Ground-space overlaps and the gap of a qutrit chain with a matrix-product ground state

On an infinite chain with the states |0⟩, |1⟩, |2⟩, Ω has amplitudes ⋯A(s₁)A(s₂)⋯, where
A(0) = [[0,0,0], [1,0,0], [0,−1,0]]
A(1) = [[2,0,0], [0,1,0], [0,0,−2]]
A(2) = [[0,1,0], [0,0,−3], [0,0,0]]
In H = Σhᵢ, each h projects 3 adjacent sites on the kernel of their density matrix in Ω. Bound the bulk gap Δ.

All bounds are rounded outwards (lower ones down, upper ones up). Percentages come from the printed bounds.

The entries of A(s₁)A(s₂)A(s₃) give the 3-site states that occur in Ω:
(1,1): 8|111⟩ + 2|120⟩ + 2|201⟩ + |210⟩
(1,2): 4|112⟩ + 2|121⟩ + |202⟩ + |211⟩ + 3|220⟩
(1,3): −6|122⟩ − 3|212⟩ + 6|221⟩
(2,1): 4|011⟩ + |020⟩ + 2|101⟩ + |110⟩ + 3|200⟩
(2,2): 2|012⟩ + |021⟩ + |102⟩ + |111⟩ + 3|120⟩ + 3|201⟩ − 6|210⟩
(2,3): −3|022⟩ − 3|112⟩ + 6|121⟩ − 9|202⟩ − 12|211⟩
(3,1): −2|001⟩ − |010⟩ + 2|100⟩
(3,2): −|002⟩ − |011⟩ − 3|020⟩ + 2|101⟩ − 4|110⟩
(3,3): 3|012⟩ − 6|021⟩ − 6|102⟩ − 8|111⟩
They span 9 of 27 dimensions. Products of length 2 span all 3×3 matrices and 3 sites have exactly 9 zero-energy states. So on any longer stretch those differ only by their end indices, and Ω is the infinite chain's only one.

Lower bounds. Let εₘ be the least nonzero level of m consecutive terms with open ends. Terms more than 2 apart commute, so their products are ≥ 0, and ‖h‖ ≤ 1. Squaring the block and adding its translates, as Knabe did, then gives Δ ≥ (mεₘ − 2²)/(m − 2), which no length below makes positive. A semidefinite program also finds a γ for which H² − γH splits into positive m-term pieces and positive distant products, so Δ ≥ γ.
m | largest matrix | εₘ ≥ | unknowns in the program | γ | seconds
3 | 51 | 0.4079 | 458 | fails (≈ −0.028) | 0.1
4 | 141 | 0.3387 | 4210 | 0.0423 | 13
5 | 393 | 0.2892 | – | not run | 0.3

The transfer map E(X) = ΣA(s)XA(s)ᵀ is [[4,1,0], [1,1,9], [0,1,4]] on X₁₁,X₂₂,X₃₃, [[2,−3], [−1,−2]] on X₁₂,X₂₃ (likewise transposed) and −4 on X₁₃ (likewise transposed). From (x + 4)²(x + 1)(x − 4)(x − 6)(x² − 7)² = 0 its top eigenvalue is λ = 6, with left eigenvector L = diag(1, 2, 9) and right R = diag(1, 2, 1). The next in modulus is 4, so the correlation length is 2.47.

Inner products of n-site ground states are entries of Eⁿ, here block by block:
E²: [[17,5,9], [5,11,45], [1,5,25]]; [[7,0], [0,7]]; 16
E³: [[73,31,81], [31,61,279], [9,31,145]]; [[14,−21], [−7,−14]]; −64
They fix δ = ‖G_XY G_YZ − G_XYZ‖, where G projects on the zero-energy states of adjacent stretches X, Y, Z. Following Fannes, Nachtergaele and Werner, cover the chain by blocks XY of m terms, s = |X| = |Z| sites apart. Each is at least εₘ(1 − G), and those projectors add up to an operator with gap at least 1 − 2δ. Averaging over the s placements gives Δ ≥ (s/m)εₘ(1 − 2δ):
3+2+3 sites: δ ≤ 0.632, no bound
3+3+3 sites: δ ≤ 0.511, no bound
4+3+4 sites: δ ≤ 0.513, no bound
Longer blocks need no diagonalization, as H_XYZ ≥ (H_XY + H_YZ)/2 has at least (1 − δ)/2 times the gap of its parts. On 3+4+3 sites δ ≤ 0.405, so ε₈ ≥ 0.0860. Then 5+5+5 sites have δ ≤ 0.263, so Δ ≥ (5/8)·0.0860·0.474 ≥ 0.0254.
Nachtergaele's martingale method instead sorts an excitation by the leftmost site Z at which it leaves the ground space. If YZ has n sites and m terms, X is infinite and δ√n < 1, then Δ ≥ εₘ(1 − δ√n)²/m:
∞+4+1 sites: δ ≤ 0.232, δ√5 ≤ 0.519, Δ ≥ 0.4079·0.481²/3 ≥ 0.0314
∞+5+1 sites: δ ≤ 0.168, δ√6 ≤ 0.412, Δ ≥ 0.3387·0.588²/4 ≥ 0.0292
∞+6+1 sites: δ ≤ 0.121, δ√7 ≤ 0.321, Δ ≥ 0.2892·0.679²/5 ≥ 0.0266

One site has density matrix [[5,0,0], [0,11,0], [0,0,5]]/21. A single mode Σₓe^(ikx)(Oₓ − ⟨O⟩)Ω is orthogonal to Ω, so Δ is at most its energy f/S, where f and S are the Fourier sums over all x of ⟨O₀†HOₓ⟩ and of the connected Cₓ = ⟨O₀†Oₓ⟩. Leaving out each O that repeats a bound:
O | ⟨O⟩ | C₀, C₁, C₂ | f | k | S | Δ ≤
|0⟩⟨0| | 5/21 | 80/441, −137/3528, 11/21168 | 0.3246 − 0.1834 cos k − 0.02903 cos 2k | 0 | 260/3087 | 1.34
|0⟩⟨1| | 0 | 11/21, −4/63, 1/54 | 0.914 − 0.0312 cos k − 0.136 cos 2k | π | 443/609 | 1.12
|0⟩⟨2| | 0 | 5/21, 1/42, −1/63 | 0.46742 + 0.25957 cos k − 0.11810 cos 2k | π | 2/21 | 0.943
|1⟩⟨0| | 0 | 5/21, −4/63, 1/54 | 0.3738 − 0.1146 cos k − 0.05555 cos 2k | π | 269/609 | 0.980
Optimizing a plane wave of one tensor that replaces the A's on 1, 2, 3, 4 sites (18, 54, 162, 486 parameters, 1 s) gives Δ ≤ 0.243, 0.233, 0.223, 0.218 at k = 0.

So 0.0423 ≤ Δ ≤ 0.218, a width of 81% of the upper bound. Overlapping blocks reach 12% of the upper bound, and the martingale method 14%.